Be₂⁷⁺ at a bond length of 1.5, lowest δu state: a short moment bootstrap, with its complete proof

An electron moves around two fixed nuclei on the z axis: A, of charge 4, at z = −0.75, and B, of charge 4, at z = 0.75. Its distances are a from A and b from B. E is the lowest level with angular momentum 2 about the z axis that is odd in z. In atomic units, without the constant Coulomb energy between A and B,
  H = −∇²/2 + V, with V = −4/a − 4/b.
A large variational calculation gives a computed E, which guides the searches but is not used in the proofs. The task is to bound E from both sides without a basis set, by a proof that can be checked by hand.

The configurations are |a − b| ≤ 1.5 ≤ a + b. Let c = (a² + b² − 2.25)/(2ab), the cosine of the angle between the directions to A and B. Also z = (a² − b²)/3. The lowest state is unique and has no nodes beyond those that its symmetry forces, so it is χ times a function of a and b that is symmetric in a and b, where χ = (x + iy)²z. As ∇²χ = 0, ∇²(χf) = χΔf, where Δf = ∇²f + 2∇χ·∇f/χ. Then
  |∇a|² = 1, |∇b|² = 1, ∇a·∇b = c, Δa = 3/(2az) + 8/a, Δb = 8/b − 3/(2bz).

Let ψ be the lowest state, ⟨X⟩ the mean of X with weight |ψ|², and g = ∇ ln(ψ/χ). For any function f, ⟨f(H − E)⟩ = 0, which after integrating by parts reads
  ⟨f|g|²/2 + f(V − E) − Δf/4⟩ = 0.
For any vector field Y, integrating by parts gives
  ⟨Y·g + div Y/2⟩ = 0,
where div includes the weight |χ|², so that div(h∇v) = ∇h·∇v + hΔv. Here Y and ∇f must stay bounded near the charges, have no jumps, and grow at most like a power, so that no boundary term is left. The bootstrap keeps a few of these identities, forgets that they come from a wave function, and allows any probability distribution of the configuration and of g that satisfies them. The bound is the lowest energy of any allowed distribution. An identity that this distribution already satisfies can't improve it alone. One that it violates may not either, if other distributions tie with it. To prove a bound, add the identities with multipliers, so that f and Y become sums. Completing the square in g gives
  ⟨f(V − E) − Δf/4 + div Y/2 − |Y|²/(2f)⟩ ≤ 0, provided that f ≥ 0.
So if the function in these brackets is nowhere negative with E₀ in place of E, then (E − E₀)⟨f⟩ ≥ 0, and E ≥ E₀. “Proved” means that this was verified rigorously for all configurations by Bernstein subdivision. Proved bounds are rounded outwards, the window comes from the printed bounds, and its percentage is rounded up. Limits are for ε → 0⁺, and a vanishing probability can still add to a mean that is large there. The distributions are rounded, so they meet even the kept identities only to within about 3% of their terms.

Each round scans a list of 10 simple identities for single additions, taking each f with its matching Y. It also looks for groups, by adding all the identities up to some degree and, if they gain, dropping the least useful in turn. It sets aside additions that gain too little, are numerically doubtful, or would make more than 8 identities in all. Of the rest it keeps the one with the largest estimate of ln(old gap/new gap)/(n + 1), even if another has a better bound. Here n is the number of identities added, and the gap is to the computed E. Any other additions shown are picked afterwards, and only if their bounds are worse and don't nearly tie. The tests on the distributions also come afterwards, and play no part in the choice.

Start with (1) and (2):
  (1) f = 1: ⟨|g|²⟩/2 − 4⟨1/a⟩ − 4⟨1/b⟩ − E = 0.
  (2) Y = ∇a + ∇b: ⟨∇a·g⟩ + ⟨∇b·g⟩ + 3⟨1/(az)⟩/4 − 3⟨1/(bz)⟩/4 + 4⟨1/a⟩ + 4⟨1/b⟩ = 0.
With f = 1 and Y = 1.334∇a + 1.334∇b, E ≥ −3.56 is proved.
The allowed distribution with the lowest energy is about this one (computed), which no wave function has:
  probability 1 at a = 1/ε + 1.5, b = 1/ε (far away, on the axis, on the side of B), with g = −1.33∇a − 1.33∇b
  probability 1.8ε at a = 1.5 + ε, b = ε (at B), with g = −1.33∇a − 1.33∇b

Round 1. Some of the candidate identities, tested on this distribution with E = −3.56:
  (3) f = a + b: ⟨(a + b)|g|²⟩/2 − 3⟨1/(az)⟩/8 + 3⟨1/(bz)⟩/8 − 2⟨1/a⟩ − 2⟨1/b⟩ − 8 − 4⟨a/b⟩ − 4⟨b/a⟩ − E⟨a + b⟩ = 0.
    Here the left side tends to +∞.
  (4) f = ab: ⟨ab|g|²⟩/2 + 3⟨a/(bz)⟩/8 − 3⟨b/(az)⟩/8 − 2⟨a/b⟩ − 2⟨b/a⟩ − 4⟨a⟩ − 4⟨b⟩ − ⟨c⟩/2 − E⟨ab⟩ = 0.
    Here the left side tends to +∞.
  (5) Y = ab∇a + ab∇b: ⟨ab∇a·g⟩ + ⟨ab∇b·g⟩ − 3⟨a/z⟩/4 + 3⟨b/z⟩/4 + ⟨a(9 + c)⟩/2 + ⟨b(9 + c)⟩/2 = 0.
    Here the left side tends to −∞.
  (6) Y = a∇b + b∇a: ⟨b∇a·g⟩ + ⟨a∇b·g⟩ − 3⟨a/(bz)⟩/4 + 3⟨b/(az)⟩/4 + 4⟨a/b⟩ + 4⟨b/a⟩ + ⟨c⟩ = 0.
    Here the left side tends to −∞.
Adding identities to those kept so far would give (computed):
  (4) and (5): E ≥ −2.35
  (3) and (6): E ≥ −2.04
Keep (3) and (6). Leaving one of them out would give, for example (computed):
  (3) alone: E ≥ −2.27
With none left out, the optimum is near f = 1 + 0.441a + 0.441b and Y = (1.76 + 0.684b)∇a + (1.76 + 0.684a)∇b. To more digits, its bound is −2.035.
The search goes on, and adds identities in one more round. A short proof is then sought for each round in turn, from the last back, and this is the latest round that gives one. The best bound proved along the way, by Bernstein subdivision, is E ≥ −2.022, with f = 1 + 0.15a + 0.15b + 0.0175a² + 0.0175b² and Y = (1.372 + 0.2b − 0.005a² + 0.04b²)∇a + (1.372 + 0.2a + 0.04a² − 0.005b²)∇b.

No short proof is found for E₀ = −2.04, so settle for E₀ = −2.06. Try larger and larger scales for the multipliers, rounding them to whole numbers one at a time and optimizing the rest again. The shortest proof found has f = 10 + 4a + 4b and Y = (17 + 6b)∇a + (17 + 6a)∇b. Then
  Δf = 6/(az) − 6/(bz) + 32/a + 32/b
  div Y = 51/(2az) − 51/(2bz) − 9a/(bz) + 136/a + 9b/(az) + 136/b + 48a/b + 48b/a + 12c
  |Y|² = (17 + 6b)² + (17 + 6a)² + 2c(17 + 6a)(17 + 6b)
  U = f(V − E₀) − Δf/4 + div Y/2 = 11.25/(az) − 11.25/(bz) − 4.5a/(bz) + 20/a + 4.5b/(az) + 20/b − 11.4 + 8a/b + 8b/a + 8.24a + 8.24b + 6c
No term of f is negative, so it remains to show that 2fU ≥ |Y|². Multiply by D = 100ab(a + b), which is positive:
  2DU = −6750 − 4050a − 4050b + 4000a² + 8000ab + 4000b² + 2200a³ − 80a²b − 80ab² + 2200b³ + 1648a³b + 3296a²b² + 1648ab³
  D|Y|² = −65025a − 65025b − 22950a² − 45900ab − 22950b² + 28900a³ + 78600a²b + 78600ab² + 28900b³ + 10200a⁴ + 40800a³b + 61200a²b² + 40800ab³ + 10200b⁴ + 7200a⁴b + 7200a³b² + 7200a²b³ + 7200ab⁴
  N = D(2fU − |Y|²) = −67500 − 2475a − 2475b + 46750a² + 93500ab + 46750b² + 9100a³ − 31400a²b − 31400ab² + 9100b³ − 1400a⁴ − 15840a³b − 28880a²b² − 15840ab³ − 1400b⁴ − 608a⁴b + 12576a³b² + 12576a²b³ − 608ab⁴
Using the symmetry, put a = 3/4 + 3v/4 + w/2 and b = 3/4 − 3v/4 + w/2, with 0 ≤ v ≤ 1 and w ≥ 0. Then
  N = 792 + 65617.5w + 49973.625v² − 6552.5w² + 25269.75v²w − 12505w³ + 6834.375v⁴ − 10926v²w² + 1650w⁴ + 4556.25v⁴w − 3708v²w³ + 748w⁵
Rounding each coefficient down gives N ≥ 10Q, where
  Q = 79 + 6500w + 4900v² − 660w² + 2500v²w − 1300w³ + 680v⁴ − 1100v²w² + 160w⁴ + 450v⁴w − 380v²w³ + 74w⁵
    Its terms come closest to cancelling near v² = 1, w = 3.1, so try simple squares, including some that are small there, and choose among them by linear programming:
    = 10(12w + 15v² + 8v²w)(9 − w²)²/3 + 2w(3 − w)²(510 + 230w + 51v² + 11v²w²)/3 + 2w⁴(1 − v²)(3 + 17w) + 79 + 200w + 850v² + 34v²w + 680v⁴ + 4v²w² + 2w⁴/3 + 450v⁴w
In the final forms, every term is a product of squares and of factors that are nonnegative in the allowed ranges, so N ≥ 0 everywhere, and E ≥ −2.06.

For an upper bound, try ψ = χP exp(−S), with S = α(a + b) and P a polynomial. With the parameters optimized (computed), a constant polynomial gives −1.9681.
For one more term in it, eight candidates are tried. The best, and a few of those that do clearly worse, would give:
  (a − b)⁴: −1.9692
  (a − b)²: −1.9694
  (a + b)²: −1.9684
Keep (a − b)².

Take S = 44(a + b)/43 and P = 13 + (a − b)². By the variational principle E ≤ ⟨WP² + |∇P|²/2⟩/⟨P²⟩, where ⟨X⟩ is now the mean of X with weight |χ|² exp(−2S). Here
  W = V + ΔS/2 − |∇S|²/2 = 33/(43az) − 33/(43bz) + 4/(43a) + 4/(43b) − 1936(1 + c)/1849
  P² = 169 + 26a² − 52ab + 26b² + a⁴ − 4a³b + 6a²b² − 4ab³ + b⁴
  |∇P|²/2 = 4a² − 8ab + 4b² − 4a²c + 8abc − 4b²c
Put a = 0.75(λ + μ) and b = 0.75(λ − μ). The volume element times |χ|² is proportional to λ²μ²(1 − μ²)²(λ² − 1)²(λ² − μ²), with μ from −1 to 1 and λ from 1 to ∞. Every integrand is then a polynomial times exp(−kλ), and the integrals Aₙ of λⁿ exp(−kλ) obey Aₙ = A₀ + nAₙ₋₁/k.
With the exact means, ⟨P²⟩ ≈ 188.920 and ⟨WP² + |∇P|²/2⟩ ≈ −372.011, which proves E ≤ −1.9691.

Together, −2.06 ≤ E ≤ −1.9691, a window of 0.0909. The continuum for this symmetry starts at 0, so the state is bound, and the window is at most 4.7% of its binding energy.